Free energy of the spin-½ XY antiferromagnet in a field on the medial trellis lattice at T = 3

The infinite medial trellis lattice has sites A to E in each cell (x,y). The bonds are A–B, A–B(1,0), A–D(1,−1), A–E(0,−1), B–C, B–C(−1,0), C–D, C–E, D–E, D–E(−1,0) and their translates, where a bare letter means cell 0. Each site has Pauli matrices X, Y, Z, and H is the sum of XᵢXⱼ + YᵢYⱼ over bonds and −Zᵢ over sites. Bound f = −T ln tr e^(−H/T) per site.

Bounds are rounded outwards (lower ones down, upper ones up). Gaps and their scale Δ come from the printed numbers, and Δ is rounded up.

Cover the lattice with copies of a tile of N sites. The product of their Gibbs states gives Nf ≤ −T ln tr e^(−H_tile/T) + ⟨cut bonds⟩ (Gibbs–Bogoliubov). For a lower bound, put bonds related by H's symmetries in one class, and divide each coupling in the tile by the share of its class that the tiles keep. H is then the mean of that tiling's symmetric images, and as f is concave in H, Nf is at least the scaled tile's free energy.

The tile 1 = A, 2 = B, 3 = C, 4 = D, 5 = E has these levels, with Sᶻ = ΣZᵢ/2.
Sᶻ = ±1/2: −2 − 2√2, −4.464, −2.316, −2, −0.951, −2 + 2√2, 0.936, 2, 4.248, 6.548
Sᶻ = ±3/2: on ↑↑↑↑↓, ↑↑↑↓↑, ↑↑↓↑↑, ↑↓↑↑↑, ↓↑↑↑↑, [0, 2, 2, 0, 0; 2, 0, 2, 0, 0; 2, 2, 0, 2, 0; 0, 0, 2, 0, 2; 0, 0, 0, 2, 0] gives −3.350, −2, −1.078, 2, 4.429
Sᶻ = ±5/2: 0
These are without the field, which adds −2 Sᶻ.
With them unrounded, the trace is e^(2.12) + e^(1.94) + e^(1.82) + 2e^(5/3) + e^(1.36) + … ≈ 64.12, and the cut bonds average zero, so f ≤ −2.4964. Scaling 1–2, 2–3, 3–4, 3–5, 4–5 by 2 makes the trace e^(3.55) + e^(3.31) + e^(3.23) + e^(2.89) + e^(2.64) + … ≈ 172.48, so f ≥ −3.0902.

These are the bounds from the most compact tiles found, with times that leave out that search.
N | bonds kept | f ≥ | f ≤ | time
5 | 5 of 10 | −3.0902 | −2.4964 | 0.02 s
10 | 14 of 20 | −2.9320 | −2.5934 | 0.2 s

Now order the sites by y, then x, then letter. Give each a shield, a few earlier sites, and let h be its bonds to earlier sites plus its field. By strong subadditivity, f is at least the mean over sites of ⟨h⟩ − T[S(site and shield) − S(shield)]. Each term alone is at least −T ln λmax(R), where R is e^(−h/T) traced over the site.
A has the earlier neighbours D(1,−1), E(0,−1), and R has eigenvalues 2.112, 2.547, 2.651, 3.086. Its shield then grows by A(−1,0), C(−1,0).
B has the earlier neighbours A, C(−1,0), A(−1,0), and R has eigenvalues 2.321 (×2), 2.372 (×2), 2.789, 2.950, 3.887, 3.945. Its shield then grows by E(−1,0).
C has the earlier neighbour B, and R has eigenvalues 2.321, 2.372. Its shield then grows by E(−1,0), A, D(2,−1).
D has the earlier neighbours C, E(−1,0), and R has eigenvalues 2.112, 2.547, 2.651, 3.086. Its shield then grows by D(−1,0), E(−2,0).
E has the earlier neighbours D, C, and R has eigenvalues 2.112, 2.547, 2.651, 3.086. Its shield then grows by A, E(−1,0).
So −(3/5) ln(3.086 × 3.945 × 2.372 × 3.086 × 3.086) gives f ≥ −3.38. The Markov entropy decomposition instead minimizes that mean over density matrices that agree wherever their images under H's symmetries overlap, with shields grown to k sites. Its gap to the best tiling's f ≤ −2.5934 is given relative to Δ = 0.690, the most that the best lower bound lets f lie below −T ln 2.
k | unknown averages | f ≥ | gap/Δ | time
1 | 48 | −2.8926 | 43% | 0.4 s
2 | 54 | −2.8785 | 41% | 0.4 s
3 | 137 | −2.8079 | 31% | 0.3 s
4 | 596 | −2.7691 | 25% | 1 s

These are some uncertified averages in the density matrices that attain those bounds.
average | k = 1 | k = 2 | k = 4
⟨XX⟩ on A, B | −0.411 | −0.411 | −0.312
⟨XX⟩ on A, D(1,−1) | −0.210 | −0.206 | −0.206
⟨XX⟩ on D, E | −0.213 | −0.207 | −0.189
⟨Z⟩ on A | 0.210 | 0.211 | 0.235
⟨Z⟩ on B | 0.205 | 0.205 | 0.219
⟨Z⟩ on D | 0.241 | 0.244 | 0.244
⟨XX⟩ on A, C(−1,0) | 0.533 | 0.533 | 0.159
⟨XX⟩ on A, A(−1,0) | 0.533 | 0.533 | 0.147
⟨XX⟩ on C(−1,0), A(−1,0) | 0.533 | 0.533 | 0.158

With translations as the only lattice symmetry, k = 3 gives −2.8220. For comparison, the high-temperature series −T ln 2 − (5/2)T⁻¹ + (4/5)T⁻² + (241/60)T⁻³ is no bound. It is set beside the bounds on f here.
T | k = 3 ≥ | tiles ≤ | series
12 | −8.532 | −8.470 | −8.518
6 | −4.569 | −4.449 | −4.535
3 | −2.808 | −2.593 | −2.675
3/2 | −2.160 | −1.832 | −1.161
3/4 | −1.982 | −1.559 | 7.090